Which operators carry a lower bound: 8 electrons in 6 orbitals of the molecule F[SeH](F)F with its Se–H bond stretched to 3.10 Å

The molecule F₃HSe (SMILES F[SeH](F)F, with its heavy atoms numbered from the left), with its Se–H bond stretched from 1.45 to 3.10 Å. Bond lengths in Å: F1–Se, Se–F4 1.86. We keep 8 electrons in 6 delocalized RHF/def2-SVP orbitals, named by their main parts, and freeze the other 54. Filled in the mean field: 1 = s(F1) + σ(F1–Se), 2 = s(F1) − σ(F1–Se) − s(Se), 3 = s(F1) − σ(F1–Se) + s(Se), 4 = σ(Se–H). Empty: 5 = σ*(Se–H), 6 = σ*(F1–Se–F4).

Let a_p and b_p remove an up and a down electron from orbital p, and E_pq = a_p†a_q + b_p†b_q. Then H = Σ h_pq E_pq + ½ Σ (pq|rs) (E_pq E_rs − δ_qr E_ps) is defined by these rounded integrals, with h_pq = h_qp and (pq|rs) = (qp|rs) = (rs|pq). Any others are set to zero. That can drop small repulsion integrals. With that and the rounding, this H is only a model of the active space. Energies are in millihartree.
h11 = −4754, h22 = −3399, h33 = −3560, h44 = −2283, h55 = −2054, h66 = −2511, h12 = −73, h13 = 153, h14 = 32, h15 = 43, h16 = −212, h23 = −387, h24 = −49, h25 = 65, h26 = −132, h34 = −61, h35 = −168, h36 = 347, h45 = −442, h46 = 34, h56 = 125
(11|11) = 853, (11|22) = 398, (11|33) = 649, (11|44) = 231, (11|55) = 223, (11|66) = 383, (22|22) = 469, (22|33) = 416, (22|44) = 314, (22|55) = 270, (22|66) = 395, (33|33) = 574, (33|44) = 254, (33|55) = 233, (33|66) = 381, (44|44) = 339, (44|55) = 343, (44|66) = 280, (55|55) = 396, (55|66) = 250, (66|66) = 409
(12|12) = 49, (13|13) = 117, (16|16) = 39, (23|23) = 126, (24|24) = 50, (25|25) = 33, (26|26) = 55, (34|34) = 19, (35|35) = 16, (36|36) = 78, (45|45) = 146, (46|46) = 13, (56|56) = 13
(11|12) = 68, (11|13) = −33, (11|15) = −20, (11|16) = 93, (11|23) = 199, (11|24) = 19, (11|34) = 39, (11|35) = 63, (11|36) = −166, (11|45) = 60, (11|46) = −19, (11|56) = −41, (22|12) = −22, (22|13) = −16, (22|23) = −19, (22|24) = 14, (22|25) = −20, (22|26) = 34, (22|34) = −13, (22|45) = 112, (33|12) = 43, (33|16) = 49, (33|23) = 117, (33|24) = 25, (33|34) = 16, (33|35) = 42, (33|36) = −102, (33|45) = 77, (33|46) = −14, (33|56) = −28, (44|12) = −24, (44|13) = −18, (44|23) = −36, (44|24) = −20, (44|25) = −18, (44|26) = 12, (44|36) = 23, (55|12) = −15, (55|13) = −14, (55|23) = −19, (55|24) = −28, (55|25) = −13, (55|36) = 13, (55|45) = −76, (66|12) = −23, (66|13) = −41, (66|16) = 20, (66|24) = 12, (66|25) = −14, (66|35) = 12, (66|45) = 91
(12|13) = 59, (12|23) = 45, (12|26) = −23, (12|36) = −31, (12|45) = −14, (13|14) = 12, (13|15) = 16, (13|16) = −42, (13|23) = 17, (13|26) = −22, (16|23) = 18, (16|36) = −30, (23|34) = 29, (23|35) = 27, (23|36) = −81, (23|45) = −23, (23|56) = −16, (24|25) = 36, (24|34) = −21, (24|35) = −12, (24|45) = 13, (25|34) = −12, (25|36) = −12, (25|45) = −16, (34|35) = 14, (34|36) = −19, (34|45) = −17, (35|36) = −21, (36|45) = 14, (36|56) = 13

E₀ is the lowest energy of this finite-basis H for 8 electrons with total spin 0. ⟨H⟩ is linear in the moments γ_pq = ⟨E_pq⟩ and Γ(pq|rs) = ⟨E_pq E_rs⟩ − δ_qr γ_ps, the spin-free one- and two-electron reduced density matrices (RDMs). As H is real, we can take the state to be real, with γ_pq = γ_qp and Γ(pq|rs) = Γ(rs|pq) = Γ(qp|sr). Minimizing ⟨H⟩ over all values of the moments that meet a chosen set of necessary conditions is a semidefinite program, and gives a lower bound (the variational 2-RDM method, or bootstrap).

Our operators are the excitations E_pq, the triplet excitations M_pq = √6 b_p†a_q, the singlet pairs S_pq = b_q a_p + b_p a_q, the triplet pairs T_pq = √6 a_q a_p, the hole pairs S† and T†, and c_p = √2 a_p and c†. The square roots only clear fractions. Averaging a state over all directions of its spin leaves γ and Γ unchanged, so we always do so, for trial states too. Then γ and Γ determine the averages of our operators' products. Normal ordering gives
⟨E_pq†E_rs⟩ = δ_pr γ_qs + Γ(qp|rs)
⟨M_pq†M_rs⟩ = 3δ_pr γ_qs − Γ(qp|rs) − 2Γ(qs|rp)
⟨T_pq†T_rs⟩ = Γ(pr|qs) − Γ(ps|qr)
For holes, add 2δ_pq w_rs + 2δ_rs w_pq − δ_ps w_rq − δ_rq w_ps to each Γ(pq|rs), where w = δ − γ.

The N-representability conditions that we impose are:
- Sum rules, two for the number of electrons and one for the total spin: Σ γ_pp = 8, Σ_r Γ(pq|rr) = 7γ_pq and Σ_r Γ(pr|rq) = −2γ_pq.
- Box bounds: 0 ≤ γ_pp ≤ 2, 0 ≤ Γ(pp|qq) ≤ 4, and any other γ is within ±1 and Γ within ±2.
- ⟨A†A⟩ ≥ 0 for each single operator A above.
- The square O†O has ⟨O†O⟩ ≥ 0 for every real combination O of the operators in a chosen basis, so that their moment matrix ⟨A†B⟩ is positive semidefinite. It has a block for each type of operator, and the constant 1 counts as type E. Complete blocks give the P (S, T), Q (S†, T†) and G (E, M) conditions.

This H is small enough to diagonalize, so we do that first. To make a trial state, we take the main kets of the exact lowest state, and optimize and round their amplitudes. This trial state, which we don't normalize, gives an upper bound. In its kets, pq creates the singlet pair a_p†b_q† + a_q†b_p†, and pp creates a_p†b_p†.
ψ = 500|11 22 33 44⟩ − 240|11 22 33 55⟩ − 60|11 22 33 45⟩ − 34|11 22 44 66⟩ + 22|11 25 33 44⟩ + 19|11 22 33 46⟩ + 17|11 22 55 66⟩ − 16|11 24 33 55⟩ − 15|11 33 44 66⟩ − 12|15 22 33 44⟩ + 11|11 22 36 44⟩ + 11|11 22 44 56⟩ − 8|11 22 36 55⟩ − 8|13 22 44 66⟩ + 7|11 33 55 66⟩ + 6|11 22 35 44⟩ − 6|11 33 44 55⟩ + 6|14 22 33 55⟩ − 5|11 22 34 55⟩ − 5|11 22 36 45⟩ + 5|11 22 45 66⟩ − 5|11 26 33 55⟩ − 5|22 33 44 66⟩ + 4|11 25 36 44⟩ + 4|13 22 55 66⟩ − 3|11 22 35 66⟩ − 3|11 22 44 55⟩ + 2|11 22 34 56⟩ − 2|11 22 46 55⟩ + 2|11 23 44 55⟩ − 2|11 25 44 66⟩ + 2|11 33 45 66⟩ + 2|22 33 55 66⟩ − |11 26 33 45⟩ + |13 22 45 66⟩
Its energy is U ≈ −17518.850, and its correlation energy, counted from its first ket, is 88. The orbitals hold 2.00, 1.99, 1.99, 1.61, 0.40 and 0.02 electrons, each rounded separately. By the gap we mean U minus the lower bound, and by a gain or loss a rise or fall of the lower bound. We also use E₀ to judge our progress and decide when to stop.

We start with all 157 operators in the basis. The bound is then −17520.235, and the gap is 1.385. Adding the T1 and T2 conditions as well, ⟨O†O + OO†⟩ ≥ 0 for every cubic O, would leave 0.229. The question is which of our operators the bound needs, if we let the gap grow to a limit of about 25. Choices are made before rounding, and ties or very near ties are broken arbitrarily. Gains, losses and computed bounds follow from the rounded gaps, so a very small gain or loss shows as zero. Moments, matrix entries, weights and other diagnostics are each rounded from unrounded values, so they can disagree in the last digits, or show as zero when small. Numbers are computed in floating point unless they are called proved. Proved bounds are rounded outwards, and the windows between them come from the printed numbers, as do percentages. By the minimizer we mean the optimal moments, taken near their analytic centre if they aren't unique.

Leaving aside the smallest blocks:
block | operators | gap without it | gap with no other block
E | 37 | 14.95 | 52.1
M | 36 | 2.042 | 1223
S | 21 | 2.023 | 6390
S† | 21 | 10.94 | 4652
T | 15 | 1.385 | 15126
T† | 15 | 1.663 | 14355

The dual solution is a certificate: it writes ⟨H⟩ as the bound plus nonnegative terms, such as weighted squares. A term's slack is its value in ψ, so the slacks add up to the gap and show where the bound, or ψ, falls short. In a tight certificate, an operator's square can therefore have a large weight only if the operator nearly annihilates ψ. A certificate's split into squares isn't unique, so squares that we quote in different places can come from different splits.

These are some of the certificate's main squares:
weight | operator | slack
231 | E26 − 0.12 E13 − 0.08 E55 − 0.08 + … | 0.12
195 | E36 − 0.27 E12 − 0.25 E23 − 0.73 + … | 0.14
111 | S22† + 0.32 S33† + 0.18 S45† − 0.15 S12† + … | 0.08
94 | E45 − 0.73 E55 + 0.49 E54 − 0.46 E44 + … | 0.22
84 | M13 + 0.8 M33 + 0.79 M66 + 0.73 M44 + … | 0.02
65 | S33† − 0.38 S36† − 0.3 S26† + 0.24 S25† + … | 0.02
58 | M22 + 0.42 M66 + 0.29 M55 + 0.21 M44 + … | 0.04
51 | S66 − 0.11 S56 + 0.07 S33 − 0.07 S46 + … | 0.10
17 | M45 + 0.54 M55 − 0.42 M44 − 0.35 M54 + … | 0.04
Since E26 puts an electron into the nearly full orbital 2, it nearly annihilates ψ, and its square averages to only 0.0022 there.
Since E36 puts an electron into the nearly full orbital 3, it nearly annihilates ψ, and its square averages to only 0.014 there.
The sum E44 + E55 counts the electrons in σ(Se–H) and σ*(Se–H) together, and that number fluctuates much less than its parts: its variance is 0.010 in ψ, against 0.61 for E55 alone.

We first remove the whole of blocks T, c and c†, which leaves a gap of 1.385. We then try removing each operator in turn, and drop the constant, E11, E21, E31, E41, E51, M11, M12, M21, M31, S12, S14, S15, S16, S23, S24, S25, S26, S34, S36, S45, S46, S56, T24† and T25†, which add little. That leaves a gap of 1.504. From here we remove one operator at a time. Removing an operator is like adding an infinite ε to its diagonal entry in the moment matrix. As ε grows, the bound falls at the rate Z, the operator's diagonal entry in the certificate's Gram matrix. But Z shrinks as other operators take over, at first over the range r = −Z/(dZ/dε). So Zr is a rough guide to the loss. It is usually too low, and far too low if the others can't take over fully. One extra solve gives Z and r for every operator, from the interior-point solver's Hessian on the central path at a barrier weight of gap/200. The first time, we try every removal by solving again. After that we try the four with the least Zr, five at random, and those that lost least when last tried. We take the one that loses least, and the tables show it with a random sample of the others that we tried.

Next we remove these, with the gap after each: M51 → 1.509; M41 → 1.514; E14 → 1.523; S15† → 1.533; M24 → 1.550; E13 → 1.565; S11 → 1.588; E42 → 1.613; T34† → 1.645; S35 → 1.685; M34 → 1.731; M35 → 1.778; M56 → 1.800; M32 → 1.845; M23 → 1.876; M42 → 1.915; M52 → 1.935; M25 → 1.982; M53 → 2.031; M43 → 2.061; M22 → 2.121; S13 → 2.189.

With 83 operators left, the gap is 2.189. We try 11 removals, and show 7.
operator | Z | r | Zr | loss
E26 | 192 | 0.0061 | 1.2 | 1.73
M26 | 18 | 0.0052 | 0.094 | 0.085
M44 | 6.2 | 0.011 | 0.068 | 0.086
M62 | 0.037 | 1.8 | 0.067 | 0.080
S55 | 0.81 | 0.036 | 0.029 | 0.664
S14† | 30 | 0.0017 | 0.051 | 0.84
T14† | 17 | 0.0020 | 0.034 | 0.81
We remove M62.
The new minimizer has Γ(25|46) = −0.003 (0.001 in ψ; coefficient 0 in ⟨H⟩) and Γ(26|54) = 0.007 (0.003 in ψ; coefficient 0 in ⟨H⟩). For A = M26, B = M45, C = M54 and D = M62,
⟨A†A⟩ = 3γ66 − 2Γ(22|66) − Γ(26|62) = 0.0104
⟨A†B⟩ = −2Γ(24|56) − Γ(26|54) = −0.0042, ⟨B†B⟩ = 3γ55 − 2Γ(44|55) − Γ(45|54) = 1.088
⟨A†C⟩ = −2Γ(25|46) − Γ(26|45) = 0.0120, ⟨B†C⟩ = −3Γ(45|45) = 2.253, ⟨C†C⟩ = 3γ44 − 2Γ(44|55) − Γ(45|54) = 4.728
⟨A†D⟩ = −3Γ(26|26) = 0.219, ⟨B†D⟩ = −2Γ(25|46) − Γ(26|45) = 0.012, ⟨C†D⟩ = −2Γ(24|56) − Γ(26|54) = 0.00, ⟨D†D⟩ = 3γ22 − 2Γ(22|66) − Γ(26|62) = 5.92
So O = A + 0.56B − 0.27C − 0.04D has ⟨O†O⟩ = −0.0048, against 0.0053 in ψ.

Next we remove M26, which leaves a gap of 2.279.

With 81 operators left, the gap is 2.279. We try 14 removals, and show 6.
operator | Z | r | Zr | loss
E34 | 9.2 | 0.012 | 0.11 | 0.211
M44 | 6.3 | 0.011 | 0.069 | 0.078
M65 | 0.081 | 0.76 | 0.062 | 0.092
S55 | 0.82 | 0.039 | 0.032 | 0.660
T14† | 17 | 0.0020 | 0.034 | 0.78
T15† | 73 | 0.0022 | 0.16 | 0.74
We remove M44, which flips the spin in σ(Se–H).
The new minimizer has Γ(46|46) = −0.06 (0.00 in ψ; coefficient 13 in ⟨H⟩, counting every term with this moment) and γ46 = 0.0620 (0.0597 in ψ; coefficient 68 in ⟨H⟩). For A = M44, B = M46, C = M45 and D = M64,
⟨A†A⟩ = 3γ44 − 3Γ(44|44) = 0.07804
⟨A†B⟩ = 3γ46 − 3Γ(44|46) = 0.0034, ⟨B†B⟩ = 3γ66 − 2Γ(44|66) − Γ(46|64) = 0.0236
⟨A†C⟩ = 3γ45 − 3Γ(44|45) = 0.2742, ⟨B†C⟩ = 3γ56 − 2Γ(44|56) − Γ(45|64) = 0.0103, ⟨C†C⟩ = 3γ55 − 2Γ(44|55) − Γ(45|54) = 1.089
⟨A†D⟩ = −3Γ(44|46) = −0.1825, ⟨B†D⟩ = −3Γ(46|46) = 0.169, ⟨C†D⟩ = −3Γ(45|46) = 0.014, ⟨D†D⟩ = 3γ44 − 2Γ(44|66) − Γ(46|64) = 4.80
So O = A − 0.4B − 0.25C + 0.05D has ⟨O†O⟩ = −0.0012, against 0.0083 in ψ.

Next we remove these, with the gap after each: M64 → 2.427; M65 → 2.547; S22 → 2.688; M33 → 2.868; S33 → 3.05; E61 → 3.29; M54 → 3.49; M66 → 3.64; E43 → 3.89; T23† → 4.12.

With 70 operators left, the gap is 4.12. We try 11 removals, and show 8.
operator | Z | r | Zr | loss
E34 | 10 | 0.012 | 0.12 | 0.36
M15 | 39 | 0.021 | 0.82 | 37.1
M46 | 1.9 | 0.10 | 0.19 | 0.36
S55 | 4.8 | 0.032 | 0.15 | 0.81
S66 | 2.0 | 0.070 | 0.14 | 0.81
S24† | 138 | 0.029 | 4.0 | 1.96
T14† | 11 | 0.0066 | 0.073 | 0.93
T46† | 0.35 | 0.45 | 0.16 | 0.15
We remove T46†, which puts a triplet pair into σ(Se–H) and σ*(F1–Se–F4).
The new minimizer has Γ(14|36) = 0.04 (0.00 in ψ; coefficient 0 in ⟨H⟩) and Γ(16|34) = −0.04 (0.00 in ψ; coefficient 0 in ⟨H⟩). For A = T13†, B = T26† and C = T46†,
⟨A†A⟩ = 6 − 3γ11 − 3γ33 + Γ(11|33) − Γ(13|31) = 0.001
⟨A†B⟩ = Γ(12|36) − Γ(16|32) = 0.000, ⟨B†B⟩ = 6 − 3γ22 − 3γ66 + Γ(22|66) − Γ(26|62) = 0.013
⟨A†C⟩ = Γ(14|36) − Γ(16|34) = 0.085, ⟨B†C⟩ = −3γ24 + Γ(24|66) − Γ(26|64) = −0.11, ⟨C†C⟩ = 6 − 3γ44 − 3γ66 + Γ(44|66) − Γ(46|64) = 1.12
So O = A − 0.6B − 0.1C has ⟨O†O⟩ = −0.013, against 0.0050 in ψ.

With 69 operators left, the gap is 4.27. We try 14 removals, and show 6.
operator | Z | r | Zr | loss
E34 | 10 | 0.014 | 0.14 | 0.38
M45 | 0.51 | 0.35 | 0.18 | 0.16
S55 | 4.8 | 0.033 | 0.16 | 0.83
S66 | 2.0 | 0.071 | 0.14 | 0.83
S24† | 138 | 0.028 | 3.9 | 1.90
S66† | 1.3 | 3.7 | 4.8 | 7.95
We remove M45, which moves an electron from σ*(Se–H) to σ(Se–H) and flips its spin.
The new minimizer has Γ(45|56) = 0.014 (−0.001 in ψ; coefficient 0 in ⟨H⟩) and Γ(46|55) = 0.023 (0.001 in ψ; coefficient 0 in ⟨H⟩). For A = M55, B = M46 and C = M45,
⟨A†A⟩ = 3γ55 − 3Γ(55|55) = 0.113
⟨A†B⟩ = −2Γ(45|56) − Γ(46|55) = −0.051, ⟨B†B⟩ = 3γ66 − 2Γ(44|66) − Γ(46|64) = 0.061
⟨A†C⟩ = −3Γ(45|55) = −0.301, ⟨B†C⟩ = 3γ56 − 2Γ(44|56) − Γ(45|64) = −0.06, ⟨C†C⟩ = 3γ55 − 2Γ(44|55) − Γ(45|54) = 1.09
So O = A + 0.8B + 0.3C has ⟨O†O⟩ = −0.041, against 0.021 in ψ.

Next we remove M55, which leaves a gap of 4.61.

With 67 operators left, the gap is 4.61. We try 13 removals, and show 8.
operator | Z | r | Zr | loss
E34 | 14 | 0.020 | 0.28 | 0.64
E64 | 0.16 | 1.1 | 0.18 | 0.32
M46 | 1.0 | 0.092 | 0.092 | 0.26
S55 | 3.9 | 0.046 | 0.18 | 0.76
S11† | 205 | 0.019 | 3.9 | 711
S45† | 31 | 0.054 | 1.7 | 20.61
S46† | 3.5 | 0.46 | 1.6 | 7.72
T56† | 0.12 | 2.0 | 0.24 | 0.37
We remove M46, which moves an electron from σ*(F1–Se–F4) to σ(Se–H) and flips its spin.
The new minimizer has Γ(14|66) = −0.023 (0.000 in ψ; coefficient 0 in ⟨H⟩) and Γ(11|66) = 0.046 (0.034 in ψ). For A = M16 and B = M46,
⟨A†A⟩ = 3γ66 − 2Γ(11|66) − Γ(16|61) = 0.006
⟨A†B⟩ = −2Γ(14|66) − Γ(16|64) = 0.045, ⟨B†B⟩ = 3γ66 − 2Γ(44|66) − Γ(46|64) = 0.06
So O = A − 0.6B has ⟨O†O⟩ = −0.026, against 0.0059 in ψ.

With 66 operators left, the gap is 4.87. We try 13 removals, and show 5.
operator | Z | r | Zr | loss
E64 | 0.16 | 1.1 | 0.18 | 0.31
E66 | 25 | 0.11 | 2.8 | 14.72
S66 | 2.5 | 0.069 | 0.17 | 0.71
S22† | 136 | 0.079 | 11 | 215.6
S55† | 3.5 | 0.57 | 2.0 | 7.07
We remove E64, which moves an electron from σ(Se–H) to σ*(F1–Se–F4).

Next we remove these, with the gap after each: M16 → 5.59; M61 → 5.73; T35† → 5.97; M36 → 6.20; M63 → 6.20.

With 60 operators left, the gap is 6.20. We try 11 removals, and show 8.
operator | Z | r | Zr | loss
E24 | 46 | 0.010 | 0.46 | 1.35
E34 | 15 | 0.019 | 0.29 | 0.56
S44 | 0.88 | 0.25 | 0.22 | 1.06
S55 | 3.4 | 0.059 | 0.20 | 1.07
S66 | 3.6 | 0.056 | 0.20 | 1.07
S14† | 116 | 0.015 | 1.7 | 60.5
T26† | 18 | 0.019 | 0.34 | 0.41
T56† | 0.17 | 2.6 | 0.44 | 0.66
We remove T26†. That makes E44 matter more: its loss rises from 6.52 to 8.59.
The new minimizer has γ66 = 0.028 (0.018 in ψ). For A = T26†, B = T36† and C = T16†,
⟨A†A⟩ = 6 − 3γ22 − 3γ66 + Γ(22|66) − Γ(26|62) = 0.016
⟨A†B⟩ = −3γ23 + Γ(23|66) − Γ(26|63) = 0.012, ⟨B†B⟩ = 6 − 3γ33 − 3γ66 + Γ(33|66) − Γ(36|63) = 0.001
⟨A†C⟩ = −3γ12 + Γ(12|66) − Γ(16|62) = −0.015, ⟨B†C⟩ = −3γ13 + Γ(13|66) − Γ(16|63) = −0.001, ⟨C†C⟩ = 6 − 3γ11 − 3γ66 + Γ(11|66) − Γ(16|61) = 0.005
So O = A − B + 0.9C has ⟨O†O⟩ = −0.028, against 0.0025 in ψ.

Next we remove these, with the gap after each: E34 → 7.04; E52 → 7.72; S44 → 8.54; S55 → 8.54; S66 → 8.54.

With 54 operators left, the gap is 8.54. We try 10 removals, and show 8.
operator | Z | r | Zr | loss
E24 | 45 | 0.012 | 0.54 | 2.08
E35 | 7.6 | 0.029 | 0.22 | 16.98
E62 | 0.48 | 1.3 | 0.62 | 1.01
S11† | 243 | 0.047 | 11 | 1027
S34† | 79 | 0.055 | 4.3 | 232.9
S35† | 51 | 0.073 | 3.7 | 196.4
T16† | 84 | 0.032 | 2.7 | 204.8
T56† | 0.24 | 3.0 | 0.72 | 1.01
We remove E62.
The new minimizer has Γ(26|62) = −0.027 (−0.015 in ψ; coefficient 55 in ⟨H⟩) and Γ(26|26) = −0.12 (−0.06 in ψ; coefficient 55 in ⟨H⟩). For A = E26, B = E62 and C = E55,
⟨A†A⟩ = γ66 + Γ(26|62) = 0.0044
⟨A†B⟩ = Γ(26|26) = −0.116, ⟨B†B⟩ = γ22 + Γ(26|62) = 1.96
⟨A†C⟩ = Γ(26|55) = 0.035, ⟨B†C⟩ = Γ(26|55) = 0.04, ⟨C†C⟩ = γ55 + Γ(55|55) = 0.78
So O = A + 0.06B − 0.05C has ⟨O†O⟩ = −0.0043, against 0.0026 in ψ.

With 53 operators left, the gap is 9.55. We try 13 removals, and show 8.
operator | Z | r | Zr | loss
E22 | 9.2 | 0.073 | 0.67 | 2.25
E25 | 73 | 0.016 | 1.2 | 2.12
E35 | 7.9 | 0.030 | 0.24 | 17.09
E45 | 96 | 0.31 | 30 | 213.7
S36† | 35 | 0.054 | 1.9 | 218.3
T13† | 144 | 0.032 | 4.6 | 329
T36† | 11 | 0.032 | 0.35 | 1.41
T56† | 0.24 | 2.9 | 0.70 | 0.99
We remove T56†, which puts a triplet pair into σ*(Se–H) and σ*(F1–Se–F4).
The new minimizer has γ15 = −0.063 (−0.035 in ψ; coefficient 86 in ⟨H⟩). For A = T45†, B = T14† and C = T56†,
⟨A†A⟩ = 6 − 3γ44 − 3γ55 + Γ(44|55) − Γ(45|54) = 0.016
⟨A†B⟩ = 3γ15 + Γ(14|45) − Γ(15|44) = −0.011, ⟨B†B⟩ = 6 − 3γ11 − 3γ44 + Γ(11|44) − Γ(14|41) = 0.008
⟨A†C⟩ = 3γ46 + Γ(45|56) − Γ(46|55) = 0.31, ⟨B†C⟩ = Γ(15|46) − Γ(16|45) = 0.03, ⟨C†C⟩ = 6 − 3γ55 − 3γ66 + Γ(55|66) − Γ(56|65) = 4.75
So O = A + 0.6B − 0.07C has ⟨O†O⟩ = −0.017, against 0.0060 in ψ.

Next we remove these, with the gap after each: T36† → 11.97; E53 → 13.62.

With 50 operators left, the gap is 13.62. We try 9 removals, and show 8.
operator | Z | r | Zr | loss
E22 | 7.7 | 0.13 | 1.0 | 2.56
E24 | 28 | 0.018 | 0.50 | 2.16
E25 | 116 | 0.051 | 5.9 | 47.1
E35 | 10 | 0.037 | 0.37 | 18.8
E46 | 38 | 0.10 | 3.8 | 7.10
E66 | 25 | 0.25 | 6.3 | 38.5
M14 | 10 | 0.061 | 0.61 | 2.58
S55† | 5.9 | 0.86 | 5.1 | 113.8
We remove E24. That makes E22 matter more: its loss rises from 2.56 to 8.47.
The new minimizer has Γ(15|42) = −0.068 (0.00 in ψ; coefficient 0 in ⟨H⟩), γ44 = 1.60, γ55 = 0.41, Γ(15|51) = −0.40 and Γ(24|42) = −1.59. For O = E15 + E24,
⟨O†O⟩ = [γ55 + Γ(15|51)] + [γ44 + Γ(24|42)] + 2Γ(15|42) = 0.010 + 0.010 − 0.136 = −0.116, against 0.012 in ψ.

Next we remove M14, which leaves a gap of 19.33.

Every removal that we try now would take the gap past our limit, so we stop. A check of all the removals shows that the cheapest, of E65, would raise it to 26.72. We end with these 48 operators, for which the bound is −17538.18 and the gap is 19.33:
Block E: all but the constant, E11, E13, E14, E21, E24, E31, E34, E41, E42, E43, E51, E52, E53, E61, E62 and E64
Block M: M13, M15
Block S†: all but S15†
Block T†: T12†, T13†, T14†, T15†, T16†, T45†

Losses don't add. Two operators that can stand in for each other lose more together than the sum, and two that need each other lose less. We try a random 40 of the 745 pairs that share an orbital or a block. These are the three that lose most relative to the sum, the two that lose least, and three more at random:
A | B | without A | without B | without both
E15 | S35† | 226.6 | 228.4 | 469
E25 | E56 | 79.1 | 31.1 | 177.8
E25 | E63 | 79.1 | 52.9 | 87.0
E25 | S35† | 79.1 | 228.4 | 479
E36 | T13† | 152.9 | 553 | 949
E54 | E55 | 160.5 | 285 | 391
E54 | M15 | 160.5 | 74.0 | 231.4
S22† | S46† | 573 | 193.4 | 710

The sum-of-squares certificate for the conditions that we chose, rounded to rational numbers and verified in exact arithmetic, proves E₀ ≥ −17538.19. These are some of its main squares:
weight | operator | slack
258 | E15 − 0.14 E16 + 0.11 E12 + 0.1 E44 + … | 0.7
214 | E12 + 0.33 E16 + 0.25 E23 + 0.2 E32 + … | 1.6
160 | S24† − 0.16 S34† + 0.11 S25† + 0.09 S33† + … | 0.2
143 | E36 − 0.35 E32 − 0.21 E25 − 0.21 E26 + … | 1.5
123 | S22† + 0.26 S33† − 0.16 S16† + 0.13 S45† + … | 2.0
110 | E45 − 0.82 E55 + 0.5 E54 − 0.47 E44 + … | 2.3
To see why E45 and E54 go together, note that E45|11 22 33 55⟩ = E54|11 22 33 44⟩. These kets have amplitudes −240 and 500 in ψ, so they cancel in E45 + 0.48 E54. Its square averages to 0.061 in ψ, against 0.41 for E45 alone.

With the trial state, we have proved −17538.19 ≤ E₀ ≤ −17518.85, a window of 19.34, or 22% of ψ's correlation energy. Our earlier diagonalization gave E₀ ≈ −17519.06, so the lower bound is off by 19.13 and the upper by 0.21.